3 spin-polarized fermions with Coulomb, linear and harmonic forces in 3D

In the 3D continuum (ħ = 1), 3 spin-polarized fermions have H = Σ pᵢ²/2 + Σ (−1/rᵢⱼ + rᵢⱼ + rᵢⱼ²), with 3 pairs. Bound the lowest energy E at zero total momentum.

Final and intermediate bounds are rounded outwards (lower ones down, upper ones up), with their coefficients rounded in the safe direction. Gaps come from the printed numbers.

1. Hall and Post's identity. At zero total momentum Σ pᵢ² = Σ (pᵢ − pⱼ)²/3, so H is 2/3 of a sum over pairs of h = −∇² − 3/(2r) + 3r/2 + 3r²/2. All 3 pairs are odd in r.

2. A Coulomb envelope. Positive powers of r are convex in 1/r, so they lie above their tangents, and −∇² − g/r ≥ −g²/(2ℓ + 2)² at angular momentum ℓ.
Touching at r = 1.1, h ≥ −∇² + 8.745 − 7.308/r ≥ 8.745 − 7.308²/16 ≥ 5.4070 for odd pairs.
So E ≥ 2·5.4070 = 10.814.

3. Local energies. If φu > 0 and Q = r(h − ε)(φu)/φ ≥ 0, then h ≥ ε at that angular momentum, by Barta's inequality. The polynomial u is the series solution of Q = 0, cut off and rounded down.
Odd pairs are lowest at ℓ = 1.
ε = 6.54, φ = r·exp(−1.2r − 0.48r²): Q = −ru″ − (4 − 2.4r − 1.92r²)u′ + (3.3 − 3.18r − 0.804r² + 0.5784r³)u.
Then u = 1 + 0.825r gives Q ≥ 1.522r − 1.844r² − 0.0849r³ + 0.4771r⁴ ≥ r(r − 1.196)²(1.0563 + 0.4771r), term by term.
ε = 6.60, φ = r·exp(−1.5r − 0.48r²): Q = −ru″ − (4 − 3r − 1.92r²)u′ + (4.5 − 4.05r − 1.38r² + 0.5784r³)u.
Then u = 1 + 1.12r + 0.435r² gives Q ≥ 0.02 + 0.8019r² − 1.059r³ + 0.04750r⁴ + 0.2516r⁵ ≥ r²(r − 1.13)²(0.6161 + 0.2516r), term by term.
ε = 6.65, φ = r·exp(−1.8r − 0.48r²): Q = −ru″ − (4 − 3.6r − 1.92r²)u′ + (5.7 − 5.09r − 1.956r² + 0.5784r³)u.
Then u = 1 + 1.425r + 0.8162r² + 0.2253r³ gives Q ≥ 0.0005r + 0.00033r² + 0.4883r³ − 0.62132r⁴ + 0.031403r⁵ + 0.13031r⁶ ≥ r³(r − 1.19)²(0.3415 + 0.13031r), term by term.
ε = 6.673, φ = r·exp(−2.6r − 0.48r²): Q = −ru″ − (4 − 5.2r − 1.92r²)u′ + (8.9 − 8.633r − 3.492r² + 0.5784r³)u.
Then u = 1 + 2.225r + 2.273r² + 1.413r³ + 0.5904r⁴ + 0.1706r⁵ + 0.03281r⁶ gives Q ≥ 0.0095r + 0.006475r² + 0.001511r³ + 0.000955r⁴ + 0.000056r⁵ + 0.23625r⁶ − 0.15953r⁷ − 0.015898r⁸ + 0.018977r⁹ ≥ r⁶(r − 1.98)²(0.05925 + 0.018977r), term by term.
The first polynomial gives E ≥ 2·6.54 = 13.08, and the last E ≥ 2·6.673 = 13.346.

4. A trial state. Fill the unit oscillator's orbitals, labelled by Cartesian quanta: (0,0,0) (1,0,0) (0,1,0) for all spins parallel. The pair distribution follows from the form factors ⟨a|e^(ik·r)|b⟩, quoted without e^(−x/2), where x = k²/2. Each mode contributes the Laguerre polynomial Lₙ(y) on the diagonal, and the squared modulus (m!/n!)y^(n−m)[Lₘ^(n−m)(y)]² between m < n quanta, with y half the square of that component of k. The squared form factors between different orbitals average to x/3 for (0,0,0)(1,0,0), (0,0,0)(0,1,0); x²/15 for (1,0,0)(0,1,0).
Averaged over directions, the square of the diagonal form factors' sum is 9 − 4x + 8x²/15.
Exchange removes the sum of all squared moduli, 3 + 8x²/15.
Halving the rest, Σ⟨e^(ik·rᵢⱼ)⟩ = (3 − 2x)e^(−x). By Fourier transformation, xʲe^(−x) adds to ⟨rˢ⟩ the Gaussian's value times (−s/2)(1 − s/2)…(j − 1 − s/2).
In Σ⟨1/rᵢⱼ⟩ the powers of x count as 1, 1/2 times √(2/π), which gives (3 − 1)·√(2/π) ≥ 1.5957.
In Σ⟨rᵢⱼ⟩ the powers of x count as 1, −1/2 times 2√(2/π), which gives (3 + 1)·2√(2/π) ≤ 6.3831.
In Σ⟨rᵢⱼ²⟩ the powers of x count as 1, −1 times 3, which gives (3 + 2)·3 = 15.
No particle can lose a quantum, so the centre of mass is in its ground state, and the relative motion has the oscillator energy 2 + 3 = 5, half of it kinetic.

5. The upper bound. Stretching that state by t gives ⟨H⟩ ≤ 5/(2t²) − 1.5957/t + 6.3831t + 15t². At t = 0.56, E ≤ 13.402.

Result: 13.346 ≤ E ≤ 13.402. Relative to the trial state's kinetic energy, (5/2)/0.56² ≈ 7.97, the gaps are 32.5% (Coulomb envelope), 4.0% (first polynomial) and 0.70% (last polynomial). The pair's numerical solution, which guided each ε, would give 13.368 (uncertified).

Second case. 3 spin-polarized fermions have H = Σ pᵢ²/2 + Σ (−2/rᵢⱼ + rᵢⱼ + rᵢⱼ²/4), with 3 pairs.

1. Hall and Post's identity. At zero total momentum Σ pᵢ² = Σ (pᵢ − pⱼ)²/3, so H is 2/3 of a sum over pairs of h = −∇² − 3/r + 3r/2 + 3r²/8. All 3 pairs are odd in r.

2. A Coulomb envelope.
Touching at r = 1.2, h ≥ −∇² + 5.22 − 6.456/r ≥ 5.22 − 6.456²/16 ≥ 2.6150 for odd pairs.
So E ≥ 2·2.6150 = 5.23.

3. Local energies.
Odd pairs are lowest at ℓ = 1.
ε = 3.22, φ = r·exp(−1.4r − 0.24r²): Q = −ru″ − (4 − 2.8r − 0.96r²)u′ + (2.6 − 2.78r + 0.156r² + 0.1446r³)u.
Then u = 1 + 0.65r gives Q ≥ 0.73r − 1.03r² + 0.246r³ + 0.0939r⁴ ≥ r(r − 1.23)²(0.4769 + 0.0939r), term by term.
ε = 3.27, φ = r·exp(−1.7r − 0.24r²): Q = −ru″ − (4 − 3.4r − 0.96r²)u′ + (3.8 − 3.76r − 0.132r² + 0.1446r³)u.
Then u = 1 + 0.95r + 0.308r² gives Q ≥ 0.4728r² − 0.5476r³ + 0.09671r⁴ + 0.04453r⁵ ≥ r²(r − 1.43)²(0.2240 + 0.04453r), term by term.
ε = 3.290, φ = r·exp(−1.9r − 0.24r²): Q = −ru″ − (4 − 3.8r − 0.96r²)u′ + (4.6 − 4.5r − 0.324r² + 0.1446r³)u.
Then u = 1 + 1.15r + 0.516r² + 0.1055r³ gives Q ≥ 0.0012r² + 0.12872r³ − 0.17181r⁴ + 0.040431r⁵ + 0.015255r⁶ ≥ r³(r − 1.25)²(0.07856 + 0.015255r), term by term.
The first polynomial gives E ≥ 2·3.22 = 6.44, and the last E ≥ 2·3.290 = 6.58.

4. A trial state. As in the last case.

5. The upper bound. Stretching that state by t gives ⟨H⟩ ≤ 5/(2t²) − 3.1914/t + 6.3831t + 15t²/4. At t = 0.64, E ≤ 6.739.

Result: 6.58 ≤ E ≤ 6.739. Relative to the trial state's kinetic energy, (5/2)/0.64² ≈ 6.10, the gaps are 24.7% (Coulomb envelope), 4.9% (first polynomial) and 2.6% (last polynomial). The pair's numerical solution would give 6.618 (uncertified).

Third case. 3 spin-polarized fermions have H = Σ pᵢ²/2 + Σ (1/rᵢⱼ + 2rᵢⱼ + rᵢⱼ²/2), with 3 pairs.

1. Hall and Post's identity. At zero total momentum Σ pᵢ² = Σ (pᵢ − pⱼ)²/3, so H is 2/3 of a sum over pairs of h = −∇² + 3/(2r) + 3r + 3r²/4. All 3 pairs are odd in r.

2. A Coulomb envelope.
Touching at r = 1.26, h ≥ −∇² + 11.1321 − 6.263364/r ≥ 11.1321 − 6.263364²/16 ≥ 8.6802 for odd pairs.
So E ≥ 2·8.6802 ≥ 17.360.

3. Local energies.
Odd pairs are lowest at ℓ = 1.
ε = 9.5, φ = r·exp(−1.2r − 0.34r²): Q = −ru″ − (4 − 2.4r − 1.36r²)u′ + (6.3 − 7.54r + 1.368r² + 0.2876r³)u.
Then u = 1 + 1.5r gives Q ≥ 0.3 + 5.51r − 7.91r² + 2.33r³ + 0.431r⁴ ≥ r(r − 1.26)²(3.416 + 0.431r), term by term.
ε = 9.77, φ = r·exp(−1.6r − 0.34r²): Q = −ru″ − (4 − 3.2r − 1.36r²)u′ + (7.9 − 8.93r + 0.824r² + 0.2876r³)u.
Then u = 1 + 1.975r + 1.299r² gives Q ≥ 0.0025r + 4.4489r² − 6.1518r³ + 1.6383r⁴ + 0.37359r⁵ ≥ r²(r − 1.30)²(2.609 + 0.37359r), term by term.
ε = 9.83, φ = r·exp(−2r − 0.34r²): Q = −ru″ − (4 − 4r − 1.36r²)u′ + (9.5 − 10.43r + 0.28r² + 0.2876r³)u.
Then u = 1 + 2.37r + 2.15r² + 0.911r³ gives Q ≥ 0.02 + 0.065r + 0.0111r² + 3.961r³ − 4.502r⁴ + 0.8734r⁵ + 0.2620r⁶ ≥ r³(r − 1.53)²(1.675 + 0.2620r), term by term.
ε = 9.88, φ = r·exp(−2.3r − 0.34r²): Q = −ru″ − (4 − 4.6r − 1.36r²)u′ + (10.7 − 11.77r − 0.128r² + 0.2876r³)u.
Then u = 1 + 2.675r + 2.915r² + 1.668r³ + 0.5153r⁴ gives Q ≥ 0.0075r + 0.00975r² + 0.00205r³ + 2.5645r⁴ − 2.6370r⁵ + 0.41375r⁶ + 0.14820r⁷ ≥ r⁴(r − 1.677)²(0.91081 + 0.14820r), term by term.
The first polynomial gives E ≥ 2·9.5 = 19, and the last E ≥ 2·9.88 = 19.76.

4. A trial state. Fill the unit oscillator's orbitals, labelled by Cartesian quanta: (0,0,0) (1,0,0) (0,1,0) for all spins parallel. The squared form factors between different orbitals average to x/3 for (0,0,0)(1,0,0), (0,0,0)(0,1,0); x²/15 for (1,0,0)(0,1,0).
Averaged over directions, the square of the diagonal form factors' sum is 9 − 4x + 8x²/15.
Exchange removes the sum of all squared moduli, 3 + 8x²/15.
Halving the rest, Σ⟨e^(ik·rᵢⱼ)⟩ = (3 − 2x)e^(−x).
In Σ⟨1/rᵢⱼ⟩ the powers of x count as 1, 1/2 times √(2/π), which gives (3 − 1)·√(2/π) ≤ 1.5958.
In Σ⟨rᵢⱼ⟩ the powers of x count as 1, −1/2 times 2√(2/π), which gives (3 + 1)·2√(2/π) ≤ 6.3831.
In Σ⟨rᵢⱼ²⟩ the powers of x count as 1, −1 times 3, which gives (3 + 2)·3 = 15.
No particle can lose a quantum, so the centre of mass is in its ground state, and the relative motion has the oscillator energy 2 + 3 = 5, half of it kinetic.

5. The upper bound. Stretching that state by t gives ⟨H⟩ ≤ 5/(2t²) + 1.5958/t + 12.767t + 15t²/2. At t = 0.645, E ≤ 19.839.

Result: 19.76 ≤ E ≤ 19.839. Relative to the trial state's kinetic energy, (5/2)/0.645² ≈ 6.01, the gaps are 41.2% (Coulomb envelope), 14.0% (first polynomial) and 1.3% (last polynomial). The pair's numerical solution would give 19.836 (uncertified).